A spin-6 Bose gas with collision energies 0, 5, 3, 0, 7, 6, 2: bounds for all particle numbers

N bosons of spin f = 6 share one spatial mode, so each has 13 states. With n_F the number of pairs of total spin F = 0, 2, 4, 6, 8, 10, 12,
H = 5 n₂ + 3 n₄ + 7 n₈ + 6 n₁₀ + 2 n₁₂.
Bound the ground-state energy E_N for every N, and the energy per pair e = lim 2E_N/N².

Bounds are rounded outwards (lower ones down, upper ones up), and the certificate's constant and x_F terms down. Gaps and percentages come from the printed numbers.

The energy per pair is linear in the fractions x_F of pairs with each F, and any condensate bounds it from above. In one Zeeman state the x_F are squared Clebsch–Gordan coefficients, and the energies are about 2 for |6⟩, 3.913 for |5⟩, 4.699 for |4⟩, 3.182 for |3⟩, 3.357 for |2⟩, 3.652 for |1⟩ and 3.320 for |0⟩. The lowest has x = (0, 0, 0, 0, 0, 0, 1). Among all superpositions of two Zeeman states, the following have the two lowest interior minima. The state √p |4⟩ + √(1 − p) |2⟩ has at most 4.6986 p² + 3.3574 (1 − p)² + 3.0656 p(1 − p), which is at most 2.691 at p = 0.366. The state √p |3⟩ + √(1 − p) |1⟩ has at most 3.1818 p² + 3.6516 (1 − p)² + 4.5955 p(1 − p), which is at most 2.833 at p = 0.605. A search over all 13 amplitudes finds nothing below the best of these, so e ≤ 2.000, with x ≈ (0, 0, 0, 0, 0, 0, 1.000).

For k = 1, …, 12, the rank-k multipole's square, N + 2 Σ R_k(F) n_F with the 6j symbol R_k(F) = 13{6 6 F; 6 6 k}, isn't negative. So G_k = Σ R_k(F) x_F ≥ −1/(N − 1), which tends to 0. Minimizing over the x_F under such conditions bounds e from below. Start from e ≥ 0 at x₀ = 1, and each time impose the violated one that gains most. Only the closest runners-up are named, and bounds come from the unrounded minima.
1. G₇ = (−106590 x₀ + 36822 x₂ − 6935 x₄ − 8145 x₆ + 8145 x₈ + 29425 x₁₀ + 1089 x₁₂)/106590 is −1 there. Imposing G₇ ≥ 0 gives e ≥ 0.905, at x₂ ≈ 0.181 and x₆ ≈ 0.819. In its place, G₅ (which was −1.0) would give 0.840, G₁ (which was −1.0) would give 0.736 and G₃ (which was −1.0) would give no gain.
2. G₈ = (49742 x₀ − 23902 x₂ + 17461 x₄ − 16485 x₆ + 18657 x₈ + 6193 x₁₀ + 121 x₁₂)/49742 is −0.358 there. Imposing G₈ ≥ 0 gives e ≥ 1.922, at x₄ ≈ 0.058, x₆ ≈ 0.068 and x₁₂ ≈ 0.874. In its place, G₅ (which was −0.16) would give 1.527, G₄ (which was −0.15) would give 1.336 and G₁ (which was −0.58) would give 1.294.
3. G₉ = (−9044 x₀ + 4522 x₂ − 3192 x₄ + 1505 x₆ + 2762 x₈ + 349 x₁₀ + 4 x₁₂)/9044 is −0.0088 there. Imposing G₉ ≥ 0 gives e ≥ 1.937, at x₀ ≈ 0.00745, x₆ ≈ 0.03434, x₈ ≈ 0.00430 and x₁₂ ≈ 0.95391.
4. G₁₁ = (−208012 x₀ + 100947 x₄ + 42504 x₆ + 5566 x₈ + 208 x₁₀ + x₁₂)/208012 is −0.00031 there. Imposing G₁₁ ≥ 0 gives e ≥ 1.938, at x₀ ≈ 0.0074, x₄ ≈ 0.0004, x₆ ≈ 0.0347, x₈ ≈ 0.0044 and x₁₂ ≈ 0.9531.
All 12 now hold. As Σ x_F = 1,
5 x₂ + 3 x₄ + 7 x₈ + 6 x₁₀ + 2 x₁₂ ≥ 1.938 + 3.868 G₇ + 8.187 G₈ + 5.484 G₉ + 0.7732 G₁₁ + 2.9177 x₂ + 1.7625 x₁₀,
so for every N, 1.938 N(N − 1) − 18.3122 N ≤ 2E_N ≤ 2 N(N − 1). This certificate is rounded.

Unrounded, the best condensate has, for k ≤ 8, G₁ ≈ 0.86, G₂ ≈ 0.63, G₃ ≈ 0.39, G₄ ≈ 0.21, G₅ ≈ 0.092, G₆ ≈ 0.034, G₇ ≈ 0.010, G₈ ≈ 0.0024. Its excess of 0.062 over 1.938 comes from the certificate's terms (multiplier times value in the unrounded state), led by 3.868·0.0102 for G₇ (64%), 8.187·0.00243 for G₈ (32%) and 5.484·0.000442 for G₉ (4%).

Any q of the bosons have at least the q-particle ground energy, so that energy per pair also bounds e. It can be taken for the plain H, or after subtracting the best multiples of the G_k.
q | levels | e ≥, plain | e ≥, with G_k | gap | time
2 | 7 | 0.000 | 1.938 | 3.4% | 2 ms
3 | 25 | 0.000 | 1.944 | 3.1% | 0.2 s
4 | 86 | 1.295 | 1.954 | 2.5% | 0.5 s
6 | 676 | 1.601 | 1.971 | 1.6% | 2 s
Gaps are shares of 347/91 − 2.000, the gain over the mean pair energy. So 1.971 ≤ e ≤ 2.000, with the lower bound from the row q = 6, whose own certificate isn't printed.

At finite N, the bounds on E_N are:
N | ≥ (same certificate) | ≥ (linear program at this N) | ≤ (diagonalization) | ≤ (condensate)
4 | −25.0 | 1.4 | 7.8 | 12.0
5 | −26.5 | 3.7 | 15.9 | 20.0
6 | −25.9 | 7.0 | 24.1 | 30.0
8 | −19.0 | 17.0 | 55.5 | 56.0
9 | −12.7 | 25.2 | 72.0 | 72.0